28 strictly correlated electrons in a dome-shaped dot with a Gaussian core

In the continuous plane, 28 electrons have a density ρ that is the sum of a part ∝ exp(−r²), holding 1, and a part ∝ (1 − r²/100)^(3/2) for r < 10, holding 27. Pairs at distance d repel with w = 1/d. V is the least mean repulsion of any plan, a joint distribution of the 28 positions with density ρ.

Bounds on V and on integrals are rounded outwards (lower ones down, upper ones up), and percentages come from the printed numbers unless stated otherwise. The tangent's constant term is rounded down.

For a closed-form bound, project each position stereographically to a unit vector X in three dimensions, with r = 3.8 on the equator. Then 1/d = cc′/|X − X′| for c² = 7.6/(14.44 + r²). By its tangent in |X − X′|² near 1.45², 1/|X − X′| is at least 0.7064 + 0.328 X·X′. The pair sums are squares of Σc and ΣcX less self-terms, and a mean square is at least the squared mean. With ∫ρc ≥ 13.17, ∫ρc² ≤ 6.624 and |∫ρcX| ≥ 0.27, this gives V ≥ ½[0.7064(13.17² − 6.624) + 0.328(0.27² − 6.624)] ≥ 57.8.

Upper bounds. The mean number N(r) within r is 1, 2, … at r = 0.850, 1.33, 1.76, 2.15, 2.49, 2.80, 3.09, 3.36, 3.62, 3.87, 4.11, 4.35, 4.58, 4.81, 5.03, 5.26, 5.49, 5.73, 5.96, 6.21, 6.46, 6.72, 7.00, 7.31, 7.65, 8.04, 8.56. Cut ρ into 2800 thin annuli of equal weight, deal them into 100 equally likely configurations, optimize each one's angles and rotate it at random. Placing electrons at N(r) = t, 1 + t, 2 + t, … for 0 < t < 1 gives V ≤ 70.186, the zigzag t, 2 − t, 2 + t, 4 − t, 4 + t, … gives 70.148, and annealing the deal gives 70.083 (23 s).

Lower bounds. Suppose w ≥ g = u(r) + u(r′) + Σ_{l≤L} K_l(r, r′) cos lθ at all radii and mutual angles θ, where each kernel K_l is positive semidefinite. Summed over all pairs and self-pairs, its term is a sum of squared multipole moments, which average at least those of ρ (zero for l > 0). So V ≥ 27∫ρu + ½∬ρρK₀ − ½Σ∫ρK_l(r, r). A semidefinite program finds g in 22 radial splines, and interval arithmetic checks it everywhere, lowering it slightly where needed. Gaps to the best plan are relative to its repulsion:
L | unknowns | V ≥ | gap | time | g at r = r′ = 4.8
0 | 253 | 45.757 | 35% | 5 s | 0.104
1 | 506 | 59.036 | 16% | 8 s | 0.147 + 0.069 cos θ
2 | 759 | 64.490 | 8.0% | 9 s | 0.173 + 0.107 cos θ + 0.038 cos 2θ
3 | 1012 | 67.139 | 4.2% | 10 s | 0.191 + 0.133 cos θ + 0.059 cos 2θ + 0.023 cos 3θ
4 | 1265 | 68.516 | 2.2% | 13 s | 0.204 + 0.154 cos θ + 0.077 cos 2θ + 0.037 cos 3θ + 0.015 cos 4θ
6 | 1771 | 69.655 | 0.61% | 20 s | 0.221 + 0.182 cos θ + 0.101 cos 2θ + 0.057 cos 3θ + 0.031 cos 4θ + 0.015 cos 5θ + 0.006 cos 6θ
8 | 2277 | 69.969 | 0.16% | 29 s | 0.230 + 0.198 cos θ + 0.114 cos 2θ + 0.069 cos 3θ + 0.041 cos 4θ + 0.023 cos 5θ + 0.012 cos 6θ + 0.005 cos 7θ + 0.002 cos 8θ
12 | 3289 | 70.024 | 0.084% | 52 s | 0.234 + 0.204 cos θ + 0.120 cos 2θ + 0.074 cos 3θ + 0.046 cos 4θ + 0.027 cos 5θ + 0.015 cos 6θ + 0.008 cos 7θ + 0.004 cos 8θ + 0.002 cos 9θ
Terms of g under 0.0005 in size are left out.

So 70.024 ≤ V ≤ 70.083. What follows is uncertified. In the best plan, multipole fluctuations account for 3% of the unrounded gap (l = 1), 4% (l = 2), 3% (l = 3), 2% (l = 4), 2% (l = 5), 2% (l = 6) and 2% (l = 7). The rest is any other l, w − g on the plan's pairs, and discretization.

The bound's derivative approximates the Kantorovich potential v = δV/δρ; a trap −v would balance the repulsion. The last three columns are averages over the best plan, for an electron at r and for the count within r:
r | N(r) | ρ | v − v(9.3) | r² × outward force | distance to nearest neighbour | count's variance
0.35 | 0.20 | 0.50 | 4.50 | 0.03 | 1.7 | 0.2
0.63 | 0.59 | 0.43 | 4.42 | 0.14 | 1.6 | 0.2
2 | 3.60 | 0.21 | 3.76 | 2.00 | 1.9 | 0.4
3 | 6.67 | 0.19 | 3.26 | 4.54 | 2.2 | 0.5
3.8 | 9.72 | 0.17 | 2.85 | 7.65 | 2.4 | 0.9
4.5 | 12.66 | 0.15 | 2.47 | 11.38 | 2.5 | 1.0
5.1 | 15.29 | 0.14 | 2.12 | 15.10 | 2.5 | 1.4
5.8 | 18.31 | 0.12 | 1.71 | 19.91 | 2.6 | 1.3
6.6 | 21.54 | 0.091 | 1.25 | 24.86 | 2.9 | 0.4
7.4 | 24.28 | 0.065 | 0.816 | 27.59 | 3.1 | 0.4
8.8 | 27.35 | 0.023 | 0.189 | 29.88 | 3.9 | 0.4
9.3 | 27.82 | 0.011 | 0 | 30.14 | 4.1 | 0.1

How closely the rounded series for g follow w at r = r′ = 4.8 (rounded and not yet lowered, they can slightly exceed it):
θ | w | L = 1 | L = 2 | L = 4 | L = 12
15° | 0.798 | 0.214 | 0.309 | 0.453 | 0.612
30° | 0.402 | 0.207 | 0.285 | 0.368 | 0.400
45° | 0.272 | 0.196 | 0.249 | 0.272 | 0.272
60° | 0.208 | 0.182 | 0.208 | 0.198 | 0.208
75° | 0.171 | 0.165 | 0.168 | 0.159 | 0.171
90° | 0.147 | 0.147 | 0.135 | 0.142 | 0.149
105° | 0.131 | 0.129 | 0.112 | 0.131 | 0.131
120° | 0.120 | 0.113 | 0.101 | 0.118 | 0.121
150° | 0.108 | 0.087 | 0.099 | 0.102 | 0.108
180° | 0.104 | 0.078 | 0.104 | 0.105 | 0.104

Each program's dual is a relaxed pair distribution. In any plan 28 + 2⟨Σ_{i<j} cos lθ⟩ is a mean square, but these distributions need to keep it nonnegative only for l ≤ L:
l | L = 1 | L = 2 | L = 4 | L = 12 | plan
1 | 0.1 | 0.1 | 0.2 | 0.1 | 0.1
2 | −719 | 1.1 | 0.5 | 1.3 | 1.0
3 | 107 | −695 | 3 | 1.4 | 1.8
4 | 756 | 126 | 2.5 | 2.1 | 2.6
5 | −100 | 81 | −601 | 12 | 10
6 | −670 | 702 | 151 | 5 | 4